Handy–Bessis bounds for the potential 5/r + r + r² (three dimensions, ℓ = 0)

A particle in three dimensions has H = p² + V(r), with V = 5/r + r + r² and ħ = 2m = 1. Its angular momentum is ℓ = 0. Bound the lowest level of this sector, E₀.

Bounds, including derived ones, are rounded outwards (lower ones down, upper ones up). Widths and widening factors come from the printed numbers.

The reduced radial function u obeys −u″ + Uu = Eu, with U = V, and vanishes at the origin like r. The lowest state has no node, so μₜ = ∫rᵗ Gu dr, with G = r, are the moments of a positive measure. For a test function Gh, (H − E)Gh = GR with
  R = −h″ − 2r⁻¹h′ + (r² + r + 5r⁻¹ − E)h.
At E = E₀, ∫GRu dr = 0. Taking h = rᵗ gives
  μₜ₊₂ + μₜ₊₁ − Eμₜ + 5μₜ₋₁ − t(t + 1)μₜ₋₂ = 0
With μ₀ = 1, in terms of E, μ₁ and μ₋₁,
  μ₂ = E − μ₁ − 5μ₋₁
  μ₃ = −5 − E + μ₁ + Eμ₁ + 7μ₋₁
  μ₄ = 11 + E + E² − 6μ₁ − 2Eμ₁ − 7μ₋₁ − 5Eμ₋₁
  μ₅ = −11 − 11E − 2E² + 23μ₁ + 3Eμ₁ + E²μ₁ + 32μ₋₁ + 12Eμ₋₁

Their Hankel matrix must be positive, also when weighted by r⁻¹. For instance,
  μ₂ − μ₁² = E − μ₁ − 5μ₋₁ − μ₁² ≥ 0
  μ₁μ₃ − μ₂² = −E² − 5μ₁ + Eμ₁ + 10Eμ₋₁ + Eμ₁² − 3μ₁μ₋₁ − 25μ₋₁² ≥ 0
Where that fails, some h has R > 0, which the integral above forbids at E₀. At E = 7.7,
  h = r² − 7r + 12.7
  h′ = 2r − 7
  h″ = 2
  R = r⁴ − 6r³ − 2r² + 71.6r − 138.79 + 77.5r⁻¹
R is positive for r > 0, with minimum 0.18 at r ≈ 1.33. As h > 0 too, the local energy E + R/h exceeds E, and E₀ > 7.7 (Barta).
At E = 9.7,
  h = r⁴ − 10r³ + 35r² − 46.3r + 13.3
  h′ = 4r³ − 30r² + 70r − 46.3
  h″ = 12r² − 60r + 70
  R = r⁶ − 9r⁵ + 15.3r⁴ + 90.7r³ − 442.5r² + 757.41r − 570.51 + 159.1r⁻¹
R is positive for r > 0, with minimum 0.11 at r ≈ 2.13. Here h changes sign at r ≈ 0.390 and 2.80. Kept only where h < 0, so that hR < 0, the test function is a trial state of energy below E, so E₀ < 9.7.
The table has the best bounds found as more moments are used, each with an exactly checked h. Diagonalization guides the search for E. The interval's width is relative to the first excitation energy in this sector, E₁ − E₀ ≈ 4.03.

moments up to | matrix size | E₀ | width | seconds
r² | 2 | ≥ 6.7 | — | 0.02
r⁴ | 3 | ≥ 7.8 | — | 0.03
r⁶ | 4 | [8.1, 9.5] | 0.35 | 0.03
r⁸ | 5 | [8.77, 9.5] | 0.18 | 0.04
r¹⁰ | 6 | [8.83, 8.99] | 0.040 | 0.05
r¹² | 7 | [8.892, 8.916] | 0.0060 | 0.05
r¹⁴ | 8 | [8.9069, 8.915] | 0.0020 | 0.07
r¹⁶ | 9 | [8.9073, 8.9088] | 3.7×10⁻⁴ | 0.08
r²⁰ | 11 | [8.908164, 8.908209] | 1.1×10⁻⁵ | 0.1
r²⁴ | 13 | [8.90817037, 8.90817122] | 2.1×10⁻⁷ | 0.2

With moments up to r¹⁰: leaving out the matrix weighted by r⁻¹ widens the interval to [8.58, 13.5], by a factor of 31. Any positive factor may multiply both the measure and the test function, which changes the recursion. With moments up to r¹⁰, and factors scaled to the diagonalized state's size:

factor | E₀ | width
exp(−0.4r) | [8.83, 8.926] | 0.024
exp(−r) | [8.886, 8.948] | 0.015
exp(−3r) | [8.902, 8.937] | 0.0087
exp(−0.13r²) | [8.880, 8.9129] | 0.0082
exp(−0.3r²) | [8.9072, 8.9093] | 5.2×10⁻⁴
exp(−0.8r²) | ≤ 8.9109 | —

With the factor exp(−0.3r²),
  R = −h″ + (1.2r − 2r⁻¹)h′ + (0.64r² + r + 1.8 + 5r⁻¹ − E)h
  0.64μₜ₊₂ + μₜ₊₁ + [0.6(2t + 3) − E]μₜ + 5μₜ₋₁ − t(t + 1)μₜ₋₂ = 0
At E = 8.84,
  h = r⁴ − 5.3r³ + 5r² + 7.8r + 3.7
  h′ = 4r³ − 15.9r² + 10r + 7.8
  h″ = 12r² − 31.8r + 10
  R = 0.64r⁶ − 2.392r⁵ − 4.34r⁴ + 33.224r³ − 59.532r² + 46.748r − 17.048 + 2.9r⁻¹
R is positive for r > 0, with minimum 0.11 at r ≈ 1.18. Also h > 0, so E₀ > 8.84.
At E = 8.923,
  h = r⁶ − 6r⁵ − 5r⁴ + 85r³ − 83r² − 154r − 61.4
  h′ = 6r⁵ − 30r⁴ − 20r³ + 255r² − 166r − 154
  h″ = 30r⁴ − 120r³ − 60r² + 510r − 166
  R = 0.64r⁸ − 2.84r⁷ − 9.123r⁶ + 61.138r⁵ − 28.505r⁴ − 326.015r³ + 723.713r² − 584.258r + 165.3522 + r⁻¹
R is positive for r > 0, with minimum 0.12 at r ≈ 1.82. Here h changes sign at r ≈ 3.68, so E₀ < 8.923.

moments up to | E₀ with this factor | width | seconds
r² | ≥ 8.0 | — | 0.01
r⁴ | [8.0, 9.18] | 0.29 | 0.02
r⁶ | [8.860, 9.17] | 0.077 | 0.02
r⁸ | [8.887, 8.919] | 0.0079 | 0.03
r¹⁰ | [8.9072, 8.9093] | 5.2×10⁻⁴ | 0.04
r¹² | [8.908138, 8.90830] | 4.0×10⁻⁵ | 0.06
r¹⁴ | [8.908156, 8.9081718] | 3.9×10⁻⁶ | 0.08
r¹⁶ | [8.90817065, 8.9081717] | 2.6×10⁻⁷ | 0.09

Together, these bounds put E₀ in [8.90817065, 8.90817122]. E₀ is concave in the coefficient of r in V, with slope ⟨r⟩. The same method gives E₀ ≥ 8.6134466 at 0.8 and E₀ ≥ 9.1982574 at 1.2. The chords to E₀ ≤ 8.90817122 at 1 put ⟨r⟩ in [1.450, 1.474], and diagonalization gives 1.462.

Let E* be the lowest level for ℓ = 1. With test functions r² exp(−0.3r²) h,
  R = −h″ + (1.2r − 4r⁻¹)h′ + (0.64r² + r + 3 + 5r⁻¹ − E)h
  0.64μₜ₊₂ + μₜ₊₁ + [0.6(2t + 5) − E]μₜ + 5μₜ₋₁ − t(t + 3)μₜ₋₂ = 0
  μ₂ = (−75 + 25E − 25μ₁ − 125μ₋₁)/16
  μ₃ = (−125 − 625E − 1055μ₁ + 400Eμ₁ + 4725μ₋₁)/256
  μ₄ = (229125 − 68375E + 10000E² + 48375μ₁ − 20000Eμ₁ + 151875μ₋₁ − 50000Eμ₋₁)/4096
At E = 10,
  h = r⁴ − 30r² + 56.7r + 46.1
  h′ = 4r³ − 60r + 56.7
  h″ = 12r² − 60
  R = 0.64r⁶ + r⁵ − 21.4r⁴ + 11.288r³ + 196.204r² − 432.76r + 260.8 + 3.7r⁻¹
R is positive for r > 0, with minimum 0.12 at r ≈ 1.55. Also h > 0, so E* > 10.
At E = 10.23,
  h = r⁴ − 15r³ + 76r² − 124r − 6
  h′ = 4r³ − 45r² + 152r − 124
  h″ = 12r² − 90r + 152
  R = 0.64r⁶ − 8.6r⁵ + 31.21r⁴ + 56.09r³ − 597.92r² + 1391.72r − 1336.62 + 466r⁻¹
R is positive for r > 0, with minimum 0.75 at r ≈ 2.22. Here h changes sign at r ≈ 3.57, so E* < 10.23.
Moments up to r¹⁶ put E* in [10.10863514, 10.10863553], and E* − E₀ in [1.20046392, 1.20046488].